Moment hierarchy for the spin-1/2 Heisenberg model on a six-coordinated cubic net, J = (−1, 0.4)

Spins 1/2 sit on an infinite six-coordinated cubic net. Its 3D cell has six sites (A1 to A6), and A3(−1,−1,0) is A3 shifted by (−1,−1,0) cells. Each cell's 18 bonds form two symmetry classes:
class 1, J₁ = −1: A1–A3(−1,−1,0), A1–A3(0,−1,1), A2–A6, A2–A6(−1,−1,0), A4–A5(−1,0,0), A4–A5(−1,−1,−1) (making chains)
class 2, J₂ = 0.4: A1–A2, A1–A4, A1–A5(0,−1,0), A1–A6(0,0,1), A2–A3, A2–A4, A2–A5, A3–A4(0,0,−1), A3–A5, A3–A6(−1,0,0), A4–A6(−1,0,1), A5–A6(0,1,1) (making a connected net)
H = Σ J Sᵢ·Sⱼ counts each bond once, with ħ = 1. Bound the ground-state energy per site, e.

Bounds and proved ranges are rounded outwards (lower ends down, upper ends up), and a tiny safety margin can shift even round values. Gaps and percentages come from the printed numbers.

Let c₁, c₂ be the means of ⟨S·S⟩ over each class. Then e = −c₁ + 0.8 c₂. Adding angular momenta shows −c₁ ≥ −1/4 on a bond and 3c₂ ≥ −3/4 on a triangle (A1, A2, A4). Multiplying by 1 and 4/15 and summing gives e ≥ −0.4500.

Any state bounds e from above. These repeat a unit along the given cell vectors, perhaps with commuting or disjoint gates on top, so that interval arithmetic can evaluate them on the infinite lattice.
optimized unit | repeated by | e ≤
six unentangled spins | (1,0,0) (0,1,0) (0,0,1) | −0.35 + 10⁻⁶
six spins with 18 commuting gates exp(−iθSᶻSᶻ), one a bond, in local axes | (1,0,0) (0,1,0) (0,0,1) | −0.3663
one 16-site and one 8-site cluster | (1,2,1) (1,0,1) (1,0,−1) | −0.3612
one 16-site and one 2-site cluster joined by four 4-site gates | (1,1,2) (1,0,0) (0,1,−1) | −0.3668

The matrix ⟨P†Q⟩ over any list of operators is positive semidefinite in every state. A ground state averaged over symmetries keeps its energy, so entries can be equated under translations and 12 point operations, and many vanish or coincide by spin symmetries and time reversal. Optimizing over the remaining entries, or moments, is a semidefinite program, whose dual certificate is verified in interval arithmetic. The list is centred on A1, with 1 included, and reach is the sum of an operator's sites' distances from the centre, in bonds. For example, with A1, A3(−1,−1,0), A2 as sites 0 to 2, the matrix's real part, summed over components, includes
P \ Q | S₀ | S₁ | S₂ | iS₀×S₁ | iS₀×S₂
S₀ | 3/4 | c₁ | c₂ | −c₁ | −c₂
S₁ | c₁ | 3/4 | ⟨S₁·S₂⟩ | c₁ | 0
S₂ | c₂ | ⟨S₁·S₂⟩ | 3/4 | 0 | c₂
iS₀×S₁ | −c₁ | c₁ | 0 | 3/8 − (1/2)c₁ | (1/2)⟨S₁·S₂⟩
iS₀×S₂ | −c₂ | 0 | c₂ | (1/2)⟨S₁·S₂⟩ | 3/8 − (1/2)c₂

rung | operators added (how many) | moments | e ≥ | relative gap to −0.3668 | uncertified c₁, c₂ | seconds
1 | Sᵢ to reach 1 (7) | 10 | −1.0501 | 186% | 0.75, −0.38 | <0.1
2 | Sᵢ to reach 2 (33) | 71 | −1.0501 | 186% | 0.75, −0.38 | <0.1
3 | Sᵢ·Sⱼ on bonds to reach 2 (8) | 76 | −0.4501 | 23% | 0.25, −0.25 | <0.1
4 | Sᵢ×Sⱼ on bonds to reach 3 (34) | 386 | −0.4140 | 13% | 0.24, −0.22 | <0.1
5 | rank-2 SᵢSⱼ on bonds to reach 2 (8) | 386 | −0.4140 | 13% | 0.24, −0.22 | <0.1
6 | products of spins two steps apart to reach 2 (117) | 1399 | −0.4033 | 10% | 0.23, −0.21 | 1
7 | three-spin products to reach 2 (60) | 1399 | −0.3984 | 8.6% | 0.24, −0.20 | 1
8 | Sᵢ to reach 3 (101); Sᵢ·Sⱼ on bonds to reach 4 (52); rank-2 SᵢSⱼ on bonds to reach 3 (34); three-spin products to reach 3 (164) | 4424 | −0.3910 | 6.6% | 0.24, −0.19 | 26
Rank 2 is the symmetric traceless part of the tensor product, and pairs two steps apart get all three products. Three-spin products live on connected triples, as Sᵢ(Sⱼ·Sₖ) and Sᵢ·(Sⱼ×Sₖ). The levels of a bond require −c₁ ≥ −0.25, but rungs 1 and 2 have −0.75 and −0.75. Rung 3 has −0.25.

Starting from rung 7's −0.3984, each group of operators is either dropped or extended by one shell, and the extensions' gains were used to choose rung 8:
operators | e ≥ if dropped | next reach (how many) | moments | e ≥ if extended
Sᵢ | −0.4029 | 3 (101) | 2605 | −0.3931
Sᵢ·Sⱼ on bonds | −0.3984 | 3 (34) | 1779 | −0.3983
Sᵢ×Sⱼ on bonds | −0.4023 | 4 (52) | 1999 | −0.3978
rank-2 SᵢSⱼ on bonds | −0.3984 | 3 (34) | 1779 | −0.3984
products of spins two steps apart | −0.4069 | not run | – | –
three-spin products | −0.4033 | 3 (164) | 1779 | −0.3963
Dropping products of spins two steps apart costs most, 0.0085 or 27% of that rung's gap. Of the extensions that were run, that of Sᵢ gains most, 0.0053 or 17% of that rung's gap. Adding Sᵢ·Sⱼ on bonds gained 0.6 at first, but none of that is lost by dropping them now.

Rung 8 raises the −0.4500 worked out above to −0.3910, with a separate certificate that isn't printed. So −0.3910 ≤ e ≤ −0.3668, which is 0.0168 to 0.0410 below the unentangled state's −0.35. Diagonalizing 18 sites with periods (1,1,2) (1,0,0) (0,1,−1) gives an uncertified −0.3946, which the lower bound rules out for the infinite lattice. Minimizing and maximizing a mean under rung 7 and e ≤ −0.3668 bounds it too.
symmetry-averaged mean | rung 8, uncertified | best trial state | proved range
c₁ | 0.235 | 0.238 | ≥ 0.183
c₂ | −0.195 | −0.161 | −0.230 to −0.145
S·S on A1–A3(0,−1,0) (2 steps) | 0.210 | not run | ≥ −0.186
S·S on A1–A2(0,0,1) (2 steps) | −0.135 | not run | −0.215 to 0.009
S·S on A1–A5(0,0,1) (3 steps) | −0.110 | not run | −0.265 to 0.135
S·S on A1–A1(1,0,0) (3 steps) | 0.215 | not run | ≥ −0.288
S·S on A1–A1(0,1,1) (4 steps) | 0.246 | not run | not run

At other values of J₂, rung 7 and a state with commuting gates, its repeating unit and angles chosen afresh for each row, give these bounds, beside the rung's uncertified means:
J₂ | e ≥ | e ≤ | relative gap | c₁ | c₂ | S·S on A1–A3(0,−1,0)
−0.2 | −0.3501 | −0.3499 | 0.057% | 0.25 | 0.25 | 0.25
0 | −0.2501 | −0.2499 | 0.080% | 0.25 | −0.05 | 0.01
0.2 | −0.3200 | −0.3047 | 5.0% | 0.24 | −0.19 | 0.21
0.6 | −0.4809 | −0.4322 | 11% | 0.23 | −0.21 | 0.19
0.8 | −0.5659 | −0.5007 | 13% | 0.22 | −0.21 | 0.18
1.2 | −0.7406 | −0.6423 | 15% | 0.21 | −0.22 | 0.17